Ground state of a quantum graph with four independent loops and two Dirichlet ends

The wires are AB, AC, BE, CD, DG, DH, EF, FG, HO of length 1; AG, BF, EH, CO of length 2. On each, the Hamiltonian is −d²/dx². At an end marked O, ψ = 0. At the vertices A to H, ψ is continuous and its outgoing slopes add up to zero. Bound the lowest level λ₁.

Bounds are rounded outwards (lower ones down, upper ones up), and the tabulated energies are rounded up. Gaps come from the printed bounds.

The total length is 17, and every point has two routes to O that share no wire, so rearrangement onto an interval gives λ₁ ≥ π²/289 ≥ 0.0341.

The torsion function w solves −w″ = 1. Its vertex values, named after the vertices, obey Σ(own − neighbour's)/ℓ = Σℓ/2, summed over a vertex's wires, of lengths ℓ:

5A − 2B − 2C − G = 4
−2A + 5B − 2E − F = 4
−2A + 5C − 2D = 4
−2C + 6D − 2G − 2H = 3
−2B + 5E − 2F − H = 4
−B − 2E + 5F − 2G = 4
−A − 2D − 2F + 5G = 4
−2D − E + 5H = 4

So (A, B, C, D, E, F, G, H) = (348, 377, 272, 288, 361, 379, 354, 205)/22.

wire | ℓ | w, with x from the first end | maximum | ∫w | ∫w²
AB | 1 | 174/11 + 20x/11 − x²/2 | 377/22 at B | 16.56 | 274.4
AC | 1 | 174/11 − 65x/22 − x²/2 | 174/11 at A | 14.17 | 201.9
AG | 2 | 174/11 + 25x/22 − x²/2 | 16.46 at x = 25/22 | 1075/33 | 530.6
BE | 1 | 377/22 − 5x/22 − x²/2 | 377/22 at B | 16.86 | 284.2
BF | 2 | 377/22 + 23x/22 − x²/2 | 17.683 at x = 23/22 | 1156/33 | 613.6
CD | 1 | 136/11 + 27x/22 − x²/2 | 144/11 at D | 12.81 | 164.2
DG | 1 | 144/11 + 7x/2 − x²/2 | 177/11 at G | 14.67 | 216.1
DH | 1 | 144/11 − 36x/11 − x²/2 | 144/11 at D | 11.29 | 128.6
EF | 1 | 361/22 + 29x/22 − x²/2 | 379/22 at F | 16.90 | 285.7
EH | 2 | 361/22 − 28x/11 − x²/2 | 361/22 at E | 871/33 | 356.7
FG | 1 | 379/22 − 7x/11 − x²/2 | 379/22 at F | 16.74 | 280.4
CO | 2 | 136/11 − 57x/11 − x²/2 | 136/11 at C | 430/33 | 110.4
HO | 1 | 205/22 − 97x/11 − x²/2 | 205/22 at H | 4.74 | 29.7

For a positive function, the least value of −w″/w is a lower bound (Barta), so λ₁ ≥ 1/max w ≥ 0.05655. As a trial state, w gives λ₁ ≤ ∫w/∫w² ≈ 231.8/3477, at most 0.06667.

Grounding one more vertex (ψ = 0 there) gives a lowest level of at most λ₂. The new torsion function peaks at 5.662 for A, 4.874 for B, 8.602 for C, 193/25 for D, 5.633 for E, 4.821 for F, 5.421 for G and 10.41 for H. With F grounded it has A = 1370/287, B = 5589/1435, C = 6234/1435, D = 1173/287, E = 243/82, G = 4864/1435, H = 8689/2870 and peaks on AG, so Barta gives λ₂ ≥ 0.207.

With more digits, the energy of w is 231.78/3476.6 ≈ 0.06667, and its variance is 17/3476.6 − 0.06667² ≈ 0.000445. Temple's bound is 0.06667 − 0.000445/(0.207 − 0.06667), so λ₁ ≥ 0.06349, above Barta's 0.05655. Each further step solves −v″ = w and replaces w by v. The table gives its energy and variance, and Temple's bound both with λ₂ ≥ 0.207 and with λ₂ ≥ 0.672, which an exact count of levels proves.

step | upper | variance | lower, with 0.207 | with 0.672 | smaller gap/upper | time so far
1 | 0.06667 | 0.000445 | 0.06349 | 0.06593 | 1.1% | <1 ms
2 | 0.0663885 | 1.24×10⁻⁶ | 0.0663796 | 0.0663864 | 0.0032% | 2 ms
3 | 0.066386836 | 8.7×10⁻⁹ | 0.066386774 | 0.066386821 | 2.3×10⁻⁵% | 4 ms